Quantum energy of scalar vibrations on a three-dimensional net with coordination 4 and 8 at T = 1/4

The infinite net has sites A and B in each cell (r₁,r₂,r₃). The bonds are A–A(1,0,0), A–A(1,0,1), A–B, A–B(0,−1,0), A–B(0,0,−1), A–B(0,−1,−1) and their translates, where a bare letter means cell 0. Each site has one displacement u, with mass 1. Bonds have energy ½κ(u − u′)², with κ = 1 on every bond. With ħ and Boltzmann's constant 1, bound W, the excess of the quantum over the classical mean energy per mode.

Bounds are rounded outwards (lower ones down, upper ones up), and the gaps between them come from the printed numbers.

W is the mean of g = T(y coth y − 1), y = 2√x, over the eigenvalues x = ω² of D, the matrix of force constants. As a sum of 2Tx/(x + ν²) over Matsubara frequencies ν, g(x) has derivatives of alternating sign. The absolute entries of D map the site weights (2, 1) to (28, 12), at most 14 times as much, so x ≤ 14.

Summing the squares in a row of Dᵏ gives the diagonal of D²ᵏ.
At A, D²: 8² + 8×1² = 72; D⁴: 72² + 4×16² + 4×12² + 2×4² + 8×2² + 16×1² = 6864; D⁶: 688² + 4×213² + 4×127² + 2×88² + 2×48² + 6×40² + 4×24² + 12×20² + 4×7² + 8×6² + 4×5² + 16×3² + 8×2² + 16×1² = 756912.
At B, D²: 4² + 4×1² = 20; D⁴: 20² + 4×12² + 8×2² + 12×1² = 1020; D⁶: 128² + 4×127² + 4×40² + 4×32² + 8×20² + 4×16² + 4×6² + 4×5² + 20×3² + 4×2² + 20×1² = 96080.

For k = 0, 1, …, the moments mₖ = ⟨xᵏ⟩ begin 1, 6, 46, 408, 3942, 40216, 426496, 4661152. The means of (14 − x)xᵏ begin 8, 38, 236, 1770, 14972, 136528.

A Gauss, Radau or Lobatto rule replaces the spectrum by a few weighted nodes with the same moments up to order K, fixing none, one or both ends of x's range as nodes. The others are the roots of a polynomial that is orthogonal under the weight which vanishes at those ends. The rule integrates a Hermite interpolant of g, whose remainder has one sign, so rules with a node at 0 give lower bounds and the others upper bounds.
K = 1: Lobatto gives (4/7) g(0) + (3/7) g(14), so W ≥ 0.694.
   Gauss gives g(6), so W ≤ 0.975.
K = 2: Radau gives (5/23) g(0) + (18/23) g(23/3), so W ≥ 0.887.
   Radau gives (32/37) g(19/4) + (5/37) g(14) ≈ 0.727 + 0.219, so W ≤ 0.946.
K = 3: Lobatto gives (111/826) g(0) + 0.7855 g(118/19) + (83/1036) g(14) ≈ 0 + 0.782 + 0.130, so W ≥ 0.912.
   Gauss, from the roots of 5x² − 66x + 166, gives 0.5932 g((33 − √259)/5) + 0.4068 g((33 + √259)/5) ≈ 0.398 + 0.536, so W ≤ 0.934.
K = 4: Radau, from the roots of 83x² − 1221x + 3717, gives (209/3717) g(0) + 0.62615 g(4.303) + 0.31762 g(10.408) ≈ 0 + 0.4932 + 0.4329, so W ≥ 0.9261.
   Radau, from the roots of 111x² − 1298x + 2891, gives 0.5031 g(2.994) + 0.464582 g(8.70002) + (209/6475) g(14) ≈ 0.31035 + 0.56903 + 0.05232, so W ≤ 0.9317.
K = 5: Lobatto, from the roots of 2891x² − 37804x + 100123, gives 0.03332 g(0) + 0.556928 g(3.6894) + 0.388306 g(9.387) + 0.0214447 g(14) ≈ 0 + 0.39613 + 0.49778 + 0.03476, so W ≥ 0.9286.
   Gauss, from the roots of 209x³ − 4318x² + 25773x − 41282, gives 0.3867 g(2.572) + 0.42765 g(6.807) + 0.18565 g(11.281) ≈ 0.2144 + 0.4510 + 0.2654, so W ≤ 0.9308.
K = 6: Radau, from the roots of 20641x³ − 473923x² + 3243744x − 6203077, gives 0.01927 g(0) + 0.47759 g(3.1996) + 0.38141 g(7.9575) + 0.121733 g(11.8031) ≈ 0 + 0.30841 + 0.44262 + 0.17868, so W ≥ 0.92971.
   Radau, from the roots of 23354x³ − 419011x² + 2137492x − 2959335, gives 0.29356815 g(2.2586113) + 0.4079364 g(5.520712) + 0.28509792 g(10.162400) + 0.01339752 g(14) ≈ 0.14828880 + 0.37734299 + 0.38315313 + 0.02171510, so W ≤ 0.93051.

Gaps are relative to the last row's midpoint, W ≈ 0.930, and some odd K are skipped.
K | W ≥ | W ≤ | gap/W
6 | 0.92971 | 0.93051 | 0.086%
7 | 0.92992 | 0.93027 | 0.038%
8 | 0.93006 | 0.93021 | 0.016%
10 | 0.930144 | 0.930168 | 0.0026%
12 | 0.9301542 | 0.9301588 | 0.00049%
14 | 0.93015645 | 0.93015726 | 8.7×10⁻⁵%
These rules and 16 exact moments took 0.1 s. The Wigner–Kirkwood series begins 2 − 184/45 + 4352/315 − 9344/175 ≈ −41.67, with growing terms. Over a range of T, K = 8 gives:
T | W ≥ | W ≤
1 | 0.447007 | 0.447008
1/2 | 0.712681 | 0.712683
1/4 | 0.93006 | 0.93021
1/8 | 1.05282 | 1.05377
1/16 | 1.1146 | 1.1163

Taking diagonal elements on B alone, with moments 1, 4, 20, 128, 1020, 9456, …, bounds its kinetic energy per coordinate: 0.48813331 ≤ ⟨p²/2m⟩ ≤ 0.48813362, where classically it is 1/8.